Certifying the spin gap of a C₁₁H₁₁ cation with one pentagon in the Hubbard model

The neutral parent is C₁₁H₁₁, with the SMILES [CH2]C=CC1=CC(=CC=C)C=C1. Its 11 carbons, numbered in that order, have one π orbital each, and the 11 bonds are 1–2–…–9, 10–11, 4–11 and 6–10. The Hamiltonian is H = −t Σ hᵢⱼ + U Σ nᵢ↑nᵢ↓, where hᵢⱼ = Σσ (c†ᵢσ cⱼσ + h.c.) hops along a bond. Here t = 1 and U = 1.5, so energies are in units of t.

For 10 π electrons in this finite lattice model, E(S) is the lowest energy with total spin S. Which spin lies lowest, and by how much?

Bounds are rounded outwards (lower ones down, upper ones up). Gaps and percentages come from the rounded numbers.

The Hückel levels are −2.261, −1.683, −1.343, −0.831, −0.658, 0, 0.285, 1.229, 1.310, 1.919 and 2.034, so 10 free electrons close a shell below a gap of 0.658. Atom by atom, the frontier orbitals are (0.17, 0.11, −0.10, −0.18, −0.54, −0.18, −0.10, 0.11, 0.17, 0.52, 0.52) at −0.658 and (0.45, 0, −0.45, 0, 0.45, 0, −0.45, 0, 0.45, 0, 0) at 0. The table has the first four of the six possible spins.

S | multiplets | free electrons | E(S) ≤ (Lanczos vector)
0 | 60,984 | −13.55 | −10.515
1 | 98,010 | −12.89 | −10.102
2 | 45,375 | −11.78 | −9.325
3 | 8,470 | −9.21 | −7.378

The trial states suggest Δ = E(1) − E(0) ≈ 0.413, but a positive lower bound on Δ needs a lower bound on E(1) above −10.515. We minimize ⟨H⟩ over moments for which ⟨A†B⟩ is a positive semidefinite matrix, and verify the dual solution in interval arithmetic. The sector enters as ⟨A†Z⟩ = 0 for Z = Σnᵢ − 10 and the total Sᶻ − S and S⁺, which annihilate a multiplet's top state. Moments are averaged over the symmetry (1↔9, 2↔8, 3↔7, 4↔6, 10↔11). Rung 0 draws A and B from 1, cᵢσ, nᵢ, nᵢ↑nᵢ↓, cᵢ↑cᵢ↓ and the spins Sᵢ, and each later rung adds a family, all together with adjoints, spin-rotated images and i ↔ j.

rung | added | moments | seconds | E(0) ≥ | E(1) ≥ | Δ ≥ | Δ ≤
0 | – | 217 and 393 | 0.4 | −13.512 | −12.894 | −2.379 | 3.410
1 | nᵢ↓cᵢ↑ on the 11 atoms | 302 and 563 | 0.7 | −10.918 | −10.567 | −0.052 | 0.816
2 | Sᶻᵢcⱼ↑ + S⁻ᵢcⱼ↓ on the 11 bonds | 609 and 1196 | 3.0 | −10.697 | −10.324 | 0.191 | 0.595
3 | Sᶻᵢcₖ↑ + S⁻ᵢcₖ↓ on the 13 pairs i, k two bonds apart | 1192 and 2481 | 18 | −10.608 | −10.251 | 0.264 | 0.506
4 | nᵢcⱼ↑ on the 11 bonds | 1851 and 3833 | 55 | −10.592 | −10.220 | 0.295 | 0.490

Rung 2 is the first to prove Δ > 0, and the last bracket is 47% as wide as the expected gap. For the other spins, rung 1 without the condition on S⁺ gives E(S) ≥ −9.610 for all S ≥ 2. So the ground state is a singlet, and these bounds put every other spin at least 0.295 higher. The differences of each rung's two lower bounds, 0.351, 0.373, 0.357 and 0.372 from rung 1 on, are only estimates. At rung 2, a rotation-invariant mixture with only ⟨S²⟩ ≥ 2 has 609 moments and gives E(1) ≥ −10.697, a loss of 0.373. Keeping Sᶻ = 1 but dropping the condition on S⁺ gives −10.324, with no loss at these digits.

Some uncertified moments at rung 4, beside the symmetry-averaged trial states', are:

moment | S = 0, optimum | S = 0, trial | S = 1, optimum | S = 1, trial
⟨Sᶻ₁⟩ | 0.000 | 0.000 | 0.143 | 0.139
⟨Sᶻ₂⟩ | 0.000 | 0.000 | −0.009 | −0.025
⟨Sᶻ₃⟩ | 0.000 | 0.000 | 0.109 | 0.122
⟨Sᶻ₄⟩ | 0.000 | 0.000 | 0.008 | −0.013
⟨Sᶻ₅⟩ | 0.000 | 0.000 | 0.253 | 0.290
⟨Sᶻ₁₀⟩ | 0.000 | 0.000 | 0.123 | 0.132
⟨h₁₂⟩ | 1.548 | 1.575 | 1.445 | 1.506
⟨h₂₃⟩ | 1.075 | 1.050 | 1.139 | 1.102
⟨h₃₄⟩ | 1.222 | 1.238 | 1.115 | 1.132
⟨h₄₅⟩ | 1.049 | 1.064 | 0.913 | 0.882
⟨h₄,₁₁⟩ | 0.851 | 0.828 | 1.049 | 1.097
⟨h₁₀,₁₁⟩ | 1.523 | 1.573 | 1.083 | 1.037
electrons per orbital at −0.831 | 1.904 | 1.928 | 1.819 | 1.927
electrons per orbital at −0.658 | 1.851 | 1.920 | 1.117 | 1.003
electrons per orbital at 0.000 | 0.144 | 0.066 | 0.904 | 0.990
electrons per orbital at 0.285 | 0.090 | 0.072 | 0.151 | 0.063

For other values of U the first rungs give these lower bounds on Δ.

U | E(0) ≤ | E(1) ≤ | difference | rung 1 | rung 2 | rung 3
1 | −11.423 | −10.939 | 0.484 | 0.222 | 0.359 | 0.407
2 | −9.710 | −9.357 | 0.353 | −0.309 | 0.035 | 0.127
4 | −7.371 | −7.165 | 0.206 | −1.059 | −0.422 | −0.279
8 | −5.185 | −5.076 | 0.109 | −1.596 | −0.737 | −0.554
16 | −3.768 | −3.714 | 0.054 | −1.767 | −0.809 | −0.613